A one-dimensional mixture of three Bose gases and one Fermi gas with contact repulsion

Spinless particles fill an infinite line, with ħ = 1, total density 1 and pair potentials λc δ(x − x′). We bound the ground-state energy per particle, E, at λ = 0.02, 0.1, 1 and 10.

Species | Density | Mass | c with A | c with B | c with C | c with D
A (boson) | 0.2 | 1 | 4 | 3 | 3 | 0
B (boson) | 0.3 | 1.25 | 3 | 5 | 2 | 2
C (boson) | 0.3 | 1.25 | 3 | 2 | 4 | 2
D (fermion) | 0.2 | 2 | 0 | 2 | 2 | –

Bounds on E and e(γ) are rounded outwards (lower ones down, upper ones up). Gaps come from the printed numbers.

A Lieb–Liniger gas of density n, inverse mass μ and coupling g has the energy density μn³e(γ)/2, with γ = g/(μn). Here e rises from γ at weak coupling to π²/3, and is enclosed from its integral equation, at the unrounded γ. The lowest state of any symmetry is bosonic, so this is a lower bound for any set of species that share μ and g. Split H into such pieces, where the μ's of those that hold a species add to at most its 1/mass, and the g's of those that hold a pair to at most its λc. The pieces' energies add to a lower bound. Like fermions never meet, so their coupling counts as ∞.

λ | Piece | n | μ | g | γ | e(γ) ≥ | Energy
0.02 | ABC | 0.8 | 0.51 | 0.04 | 0.0980 | 0.08563 | 0.01118
0.02 | AB | 0.5 | 0.23 | 0.02 | 0.174 | 0.1450 | 0.00208
0.02 | AC | 0.5 | 0.26 | 0.02 | 0.154 | 0.1297 | 0.00211
0.02 | BD | 0.5 | 0.0596 | 0.04 | 1.34 | 0.7961 | 0.00297
0.02 | CD | 0.5 | 0.0298 | 0.02 | 1.34 | 0.7961 | 0.00148
0.02 | D | 0.2 | 0.4106 | ∞ | ∞ | 3.289 | 0.00540
So E ≥ 0.0252. Unused coupling: CD 0.02.
0.1 | ABC | 0.8 | 0.44 | 0.2 | 0.568 | 0.4070 | 0.04584
0.1 | AB | 0.5 | 0.17 | 0.1 | 1.18 | 0.7226 | 0.00768
0.1 | AC | 0.5 | 0.25 | 0.1 | 0.800 | 0.5371 | 0.00839
0.1 | BD | 0.5 | 0.184 | 0.2 | 2.17 | 1.109 | 0.01275
0.1 | CD | 0.5 | 0.106 | 0.1 | 1.89 | 1.010 | 0.00669
0.1 | D | 0.2 | 0.21 | ∞ | ∞ | 3.289 | 0.00276
So E ≥ 0.0841. Unused coupling: CD 0.1.
1 | ABC | 0.8 | 0.51 | 2 | 4.90 | 1.752 | 0.2287
1 | AB | 0.5 | 0.1 | 1 | 20.0 | 2.724 | 0.0170
1 | BD | 0.5 | 0.19 | 2 | 21.1 | 2.748 | 0.0326
1 | CD | 0.5 | 0.29 | 2 | 13.8 | 2.522 | 0.0457
1 | A | 0.2 | 0.39 | 1 | 12.8 | 2.477 | 0.0039
1 | D | 0.2 | 0.02 | ∞ | ∞ | 3.289 | 0.0003
So E ≥ 0.328. Unused coupling: AC 1.
10 | ABC | 0.8 | 0.8 | 20 | 31.3 | 2.907 | 0.5954
10 | A | 0.2 | 0.2 | 20 | 500 | 3.263 | 0.0026
10 | D | 0.2 | 0.5 | ∞ | ∞ | 3.289 | 0.0066
So E ≥ 0.604. Unused coupling: AB 10, AC 10, BB 30, BD 20, CC 20, CD 20.

From above, a group of species shares one Lieb–Liniger wavefunction, with μ averaged over its particles and g over its pairs. Groups that overlap are independent, and add the mean field λc n n′ for each two of their species. Separate domains divide the line; n is then the density inside one, and its energy is weighted by its share.

λ | Group | Domain (share) | n | μ | g | γ | e(γ) ≤ | Energy
0.02 | ABC | 1 (1) | 0.8 | 0.85 | 0.0640625 | 0.0942 | 0.08252 | 0.01796
0.02 | D | 1 (1) | 0.2 | 0.5 | ∞ | ∞ | 3.290 | 0.00658
Mean field adds 0.00480, so E ≤ 0.0294.
0.1 | ABC | 1 (1) | 0.8 | 0.85 | 41/128 | 0.471 | 0.3481 | 0.07575
0.1 | D | 1 (1) | 0.2 | 0.5 | ∞ | ∞ | 3.290 | 0.00658
Mean field adds 0.02400, so E ≤ 0.1064.
1 | A | 1 (0.33) | 20/33 | 1 | 4 | 6.60 | 1.996 | 0.0733
1 | D | 1 (0.33) | 20/33 | 0.5 | ∞ | ∞ | 3.290 | 0.0604
1 | BC | 2 (0.67) | 60/67 | 0.8 | 3.25 | 4.54 | 1.689 | 0.3251
So E ≤ 0.459.
10 | A | 1 (0.3) | 2/3 | 1 | 40 | 60.0 | 3.082 | 0.1370
10 | D | 1 (0.3) | 2/3 | 0.5 | ∞ | ∞ | 3.290 | 0.0731
10 | BC | 2 (0.7) | 6/7 | 0.8 | 32.5 | 47.4 | 3.030 | 0.5343
So E ≤ 0.745.

Method | λ = 0.02 | λ = 0.1 | λ = 1 | λ = 10
E ≥, pieces of one species (0.03 s per λ) | 0.0139 | 0.0324 | 0.075 | 0.089
E ≥, pieces of up to two species (0.08 s) | 0.0219 | 0.0669 | 0.230 | 0.312
E ≥, pieces of up to three species (0.1 s) | 0.0252 | 0.0841 | 0.328 | 0.604
E ≥, pieces of up to four species (0.1 s) | 0.0252 | 0.0841 | 0.328 | 0.604
E ≤, all independent | 0.0296 | 0.1105 | 0.856 | 7.890
E ≤, one group | 1.2831 | 1.2831 | 1.284 | 1.284
E ≤, all apart | 0.0764 | 0.2149 | 0.765 | 1.188
E ≤, best grouping | 0.0294 | 0.1064 | 0.459 | 0.745
best gap/upper bound | 14% | 21% | 29% | 19%